A wire with eight sharp bends

A hard-walled strip of width 1 has mitred corners. Its centre line comes from infinity, turns 150° left at A, runs 4, turns 120° right at B, runs 3.5, turns 150° left at C, runs 3, turns 90° right at D, runs 1.5, turns 90° left at E, runs 3, turns 45° right at F, runs 2, turns 90° right at G, runs 2, turns 120° left at H, and goes on for ever. Bound the eigenvalues λₙ of −∇² below the continuum's edge π².

Bounds are rounded outwards (lower ones down, upper ones up), and the sector's radius is rounded down. Gaps and binding energies come from the printed numbers.

A 30° sector of radius 3.863 fits into the outer corner at A, out to the inner corner. The first zero of J₆ is below 9.937, so λ₁ ≤ (9.937/3.863)² ≤ 6.618, which is already below the edge.

Let the two leads start 1/4 beyond the first and last inner corners. Cut each lead off. A hard wall at the cut raises the levels. A Robin wall with the coefficient κ = √(t − ε), where t is that lead's threshold, can only lower any level that lies below the energy ε. With ε at the edge, finite elements (Lehmann–Goerisch from below, Ritz from above) bracket the count:

lead kept, in widths | Robin levels ≥ | hard levels ≤ | count | time
0 | 5.649, 5.815, 7.445, 7.959, 8.775, 9.441, 10.06 | 5.816, 6.018, 7.962, 8.365, 8.778, 9.654, 10.10 | 6 | 1.2 s
1/2 | 5.798, 5.815, 7.734, 7.959, 8.775, 9.453, 10.06 | 5.815, 5.856, 7.954, 7.962, 8.778, 9.529, 10.09 | 6 | 1.5 s
3/2 | 5.813, 5.823, 7.826, 7.960, 8.775, 9.468, 10.05 | 5.815, 5.833, 7.847, 7.962, 8.778, 9.489, 10.08 | 6 | 1.5 s

Putting ε at each level gives the lower bounds below, and trial tails that decay at the rate κ give the upper ones. Binding is the edge minus the upper bound.

n | κ | lower | upper | binding/edge | gap/binding
1 | 2.013 | 5.81340 | 5.81425 | 41.1% | 0.021%
2 | 2.009 | 5.8236 | 5.8299 | 40.9% | 0.16%
3 | 1.424 | 7.8291 | 7.8391 | 20.6% | 0.49%
4 | 1.381 | 7.96028 | 7.96122 | 19.3% | 0.049%
5 | 1.045 | 8.7759 | 8.7771 | 11.1% | 0.11%
6 | 0.6255 | 9.47776 | 9.47804 | 3.97% | 0.072%

So exactly six levels lie below the edge. By the same method, a lone bend has its lowest level in [9.8208, 9.8210] at 45°, [9.1690, 9.1702] at 90°, [7.9131, 7.9186] at 120° and [5.8233, 5.8309] at 150°. So by the upper bounds λ₁ binds 1.00 times as strongly as the sharpest bend alone. The table gives the trial probabilities (uncertified).

n | AB | BC | CD | DE | EF | FG | GH | both ends
1 | 3.5% | 46.8% | 46.4% | 0.1% | <0.1% | <0.1% | <0.1% | 3.2%
2 | 46.7% | 3.2% | 3.3% | <0.1% | <0.1% | <0.1% | <0.1% | 46.8%
3 | <0.1% | <0.1% | <0.1% | <0.1% | <0.1% | 3.6% | 51.3% | 45.1%
4 | 50.1% | 48.4% | 1.2% | <0.1% | <0.1% | <0.1% | <0.1% | 0.3%
5 | <0.1% | 1.3% | 20.7% | 50.7% | 27.2% | 0.1% | <0.1% | <0.1%
6 | <0.1% | 0.1% | 0.6% | 0.5% | 8.8% | 55.6% | 24.3% | 10.1%